Sum-rule bounds on the Van Vleck susceptibility of MgSe

MgSe has a bond of 2.27 Å, with z pointing from Mg to Se. Ĥ is the Coulomb Hamiltonian of 8 electrons (38 more are frozen) in 8 orbitals: 10σ² 11σ² 5π⁴ of Hartree–Fock (RHF) in aug-cc-pVDZ, and the 4 virtual combinations spanning their coupled response to a magnetic field along x. Its rounded integrals define a finite-basis problem, not the continuum one. Energies are in Eh, with totals counted from E(RHF) = −2599.417 Eh. The Fock levels are 10σ −0.779 (83% on Se), 11σ −0.334 (67% on Se), 5π −0.287 (89% on Se), v₁ −0.028 (73% on Mg), v₂ 0.164, v₃ 0.322 and v₄ 0.466. Percentages are uncertified weights of orbitals on atoms and, below, of vectors in excitations i → a of the RHF determinant (only the largest are listed).

ψ is the lowest of 480 ¹A₁ states (in C₂v). An excited state n, at ω above it, has strength s = |⟨n|L_x|ψ⟩|², with the electrons' angular momentum taken about the centre of nuclear charge. Bound ξ_xx = ½Σs/ω in atomic units, from the sums m_k = Σsωᵏ, which are expectation values in ψ, and a sharp floor under ω. Bounds are rounded outwards. Widths are taken from the printed bounds; other table entries, intermediate steps and diagnostics use unrounded values.

L_x takes ψ into 444 excited ¹B₂ states, as 35% 5π → v₄, 25% 5π → v₁ and 16% 11σ → v₃. The lowest (87% 5π → v₁) has ω ≥ Δ = 0.035. Both ψ and Δ come from an untimed diagonalization, and are then verified. The sums are m₀ = 0.887793, m₁ = 0.352468, m₂ = 0.196937 and m₃ = 0.123635. Putting every ω at Δ gives Unsöld's ξ_xx ≤ ½m₀/Δ = 0.44390/0.035 ≈ 12.7. The mean is a₁ = m₁/m₀ = 0.39702, so by convexity ξ_xx ≥ 0.44390/0.39702 ≈ 1.11. With the variance b₁² = m₂/m₀ − a₁² ≈ 0.06421, the worst case is a 2×2 matrix with elements a₁, b₁ and a* that has one level at Δ. That needs a* = 0.035 + 0.06421/(0.39702 − 0.035) ≈ 0.2124, so ξ_xx ≤ 0.44390/(0.39702 − 0.06421/0.2124) ≈ 4.69. From m₃ the true element is a₂ ≈ 0.4003, and 0.44390/(0.39702 − 0.06421/0.4003) ≈ 1.87 is a lower bound again. In general the sums through m_2k fix k Lanczos steps, and ξ_xx = ½m₀/(a₁ − b₁²/(a₂ − b₂²/…)). As the derivatives of 1/ω alternate in sign, this is too low when cut off after a_k (Gauss), and too high when closed by the a* that puts a pole at Δ (Radau):
k | a_k | b_k | a* | ξ_xx ≥ | ≤ | width/middle
1 | 0.3970 | 0.2534 | 0.2124 | 1.11 | 4.69 | 123%
2 | 0.4003 | 0.3891 | 0.8407 | 1.87 | 4.22 | 77%
3 | 1.121 | 0.4771 | 0.8482 | 2.86 | 4.09 | 35%
4 | 1.306 | 0.6537 | 0.9687 | 3.41 | 4.04 | 17%
5 | 1.314 | 0.6644 | 1.315 | 3.77 | 4.03 | 6.7%
6 | 1.664 | 0.6949 | 1.418 | 3.944 | 4.022 | 2.0%
7 | 1.855 | 0.7433 | 1.300 | 3.997 | 4.021 | 0.60%
8 | 2.165 | 0.9383 | 1.053 | 4.009 | 4.020 | 0.27%
9 | 2.477 | 0.9966 | 0.7325 | 4.0122 | 4.0186 | 0.16%

The 9 steps take 0.7 ms. At k = 2, Gauss puts the rounded strengths 0.4468 at 0.145 and 0.4410 at 0.652, and Radau 0.2524 at 0.035, 0.6019 at 0.510 and 0.0335 at 1.093. The uncertified spectrum's main lines are 0.235 at 0.035 (87% 5π → v₁), 0.0734 at 0.308 (53% 11σ → v₂) and 0.292 at 0.545 (46% 5π → v₄). Radau's pole at Δ gives 86% of its bound, and the real level 83% of ξ_xx. The upper side has 8.5% of the unrounded slack.

For comparison, coupled Hartree–Fock with all electrons and all of aug-cc-pVDZ gives ξ_xx = 3.93 (uncertified).